The electric field gradient at N in isocyanogen from density matrices under an energy cap

Isocyanogen, CNCN, is linear, in the order C–N–C′–N′ along z. It has C–N = 1.19 Å, N–C′ = 1.31 Å and C′–N′ = 1.16 Å. Ĥ is the Coulomb Hamiltonian of 8 electrons (18 more are frozen) in 9 orbitals: 8σ² 9σ² 2π⁴ of Hartree–Fock (RHF) in cc-pVDZ, and the lowest 5 of the 7 virtual combinations closest to the STO-3G space. Its rounded integrals define a finite-basis problem, not the continuum one. Energies are in mEh, with totals counted from E(RHF) = −184.574 Eh. The Fock levels are 8σ −606 (92% on N′), 9σ −548 (94% on C), 2π −477 (45% on N′), 3π 156 (54% on C), 4π 376 (37% on C′) and 10σ 426 (50% on C′). Percentages are uncertified weights of orbitals on atoms and, below, of vectors in excitations i → a of the RHF determinant (only the largest are listed).

ψ is the lowest of 1386 ¹A₁ states (in C₂v), and A is the electric field gradient at N, Σq(3z² − r²)/r⁵ over all other charges q, about that nucleus (in a.u.). Operators are projected on these states. Enclose ⟨A⟩ in ψ by semidefinite programs over the 504 elements of the one- and two-electron density matrices, given the electron number N, the spin S and an upper bound U on the energy. Bounds are rounded outwards. Widths are taken from the printed bounds; other table entries, intermediate steps and diagnostics use unrounded values.

The one-electron matrix of A has the rounded eigenvalues −0.591, −0.081 (×2), −0.028 (×2), −0.022, −0.011, 0.793 (×2), and the nuclei and frozen electrons add 0.279. Filling the unrounded ones from either end with 4 pairs gives A₋ = −1.29 ≤ A ≤ A₊ = 3.39. Shell by shell, RHF gives 0.2785 (nuclei and frozen electrons) − 2×0.0290 (8σ) − 2×0.2176 (9σ) + 4×0.1596 (2π) ≈ 0.424. Every state has ⟨O†O⟩ ≥ 0 for O ~ aa (D), a†a† (Q) and a†a (G), and ⟨O†O + OO†⟩ ≥ 0 for aaa (T1) and a†aa (T2). For O ~ a†a that keep its spin and spatial symmetry, the eigenstate ψ also obeys 9 Brillouin equations ⟨[Ĥ, O]⟩ = 0 (B) and, being the lowest, stability, ⟨[O†, [Ĥ, O]]⟩ ≥ 0 (St). So ⟨A⟩ lies between the extremes of A over all density matrices that pass these tests and have ⟨Ĥ⟩ ≤ U; no gap is needed. With U = −80.39, from full CI, verified dual solutions give these intervals, whose widths are in units of 0.0237, the distance from RHF's 0.4239 to the uncertified true 0.4002:
conditions | largest block | seconds | energy ≥ | ⟨A⟩ | width
D and occupations ≤ 2 | 18 | 0.62 | −3913 | [−1.24, 3.37] | 190
DQ | 18 | 0.57 | −1494 | [−1.10, 2.77] | 160
DQG | 27 | 1.7 | −99 | [0.16, 0.67] | 22
DQG + B | 27 | 1.4 | −99 | [0.32, 0.52] | 8.4
DQG + T1 + T2 | 189 | 76 | −81.5 | [0.34, 0.47] | 5.5
DQG + T1 + T2 + B | 189 | 76 | −81.5 | [0.382, 0.421] | 1.6

B removes 61% of the DQG width. It cannot raise the energy bound, since the relaxed set is closed under orbital rotations. T1 and T2 take the distance from that bound to U from 18.61 to 1.11, for which a square-root law predicts a width of 0.51×√(1.11/18.61) ≈ 0.12; it is 0.13. Keeping occupations between 0 and 2, DQG + B gives [0.29, 0.56] without D, [0.30, 0.54] without Q and [−1.03, 2.64] without G.

On states of this N and S, with the squares O†O sorted by O's spin, the DQG certificates read, with rounded multipliers, A − 0.16 ⪰ 0.00651(U − Ĥ) + squares, whose mean in ψ includes 61% from singlet G, 12% from triplet G and 12% from singlet D; and 0.67 − A ⪰ 0.00742(U − Ĥ) + squares, whose mean in ψ includes 71% from singlet G, 9.8% from triplet G and 7.6% from singlet Q. DQG's extreme one-electron density matrices (uncertified) differ most in:
element | of A | at the minimum | in ψ | at the maximum
2π–4π | 0.295 | −0.110 | −0.019 | 0.076
9σ–10σ | 0.275 | −0.087 | 0.020 | 0.091
2π–3π | 0.216 | −0.092 | −0.014 | 0.070
8σ–10σ | 0.052 | −0.096 | −0.046 | −0.012
The minimum has |⟨[Ĥ, O]⟩| = 170 for the rotation of 9σ into 10σ, and a violated doublet T2 condition, led by a†(2π) a(2π) a(3π). The maximum has |⟨[Ĥ, O]⟩| = 160 for the rotation of 2π into 4π, and a violated doublet T2 condition, led by a†(9σ) a(9σ) a(3π).

Looser caps give these intervals, beside the extremes over genuine states under the same cap:
cap U | all ¹A₁ states (uncertified) | DQG | DQG + B | DQG + B + St
none | – | [−1.29, 3.39] | [−1.17, 3.30] | [−1.02, 2.47]
0 (RHF) | [−0.10, 0.98] | [−0.15, 1.05] | [0.20, 0.72] | [0.20, 0.72]
−75.4 (CISD) | [0.27, 0.53] | [0.13, 0.71] | [0.31, 0.53] | [0.31, 0.53]
−80.39 (full CI) | [0.394, 0.407] | [0.16, 0.67] | [0.32, 0.52] | [0.32, 0.52]

Under the RHF and CISD caps, DQG + B gives a narrower interval than perfect knowledge of which density matrices belong to states would. With no cap, B and St leave 75% of DQG's interval, and B alone 96%. The RHF value, 0.4239, is first excluded by DQG + T1 + T2 + B, and that proves that correlation in this space lowers ⟨A⟩ by 0.002 to 0.042 a.u. ⟨A⟩ is positive, as DQG is the first to prove.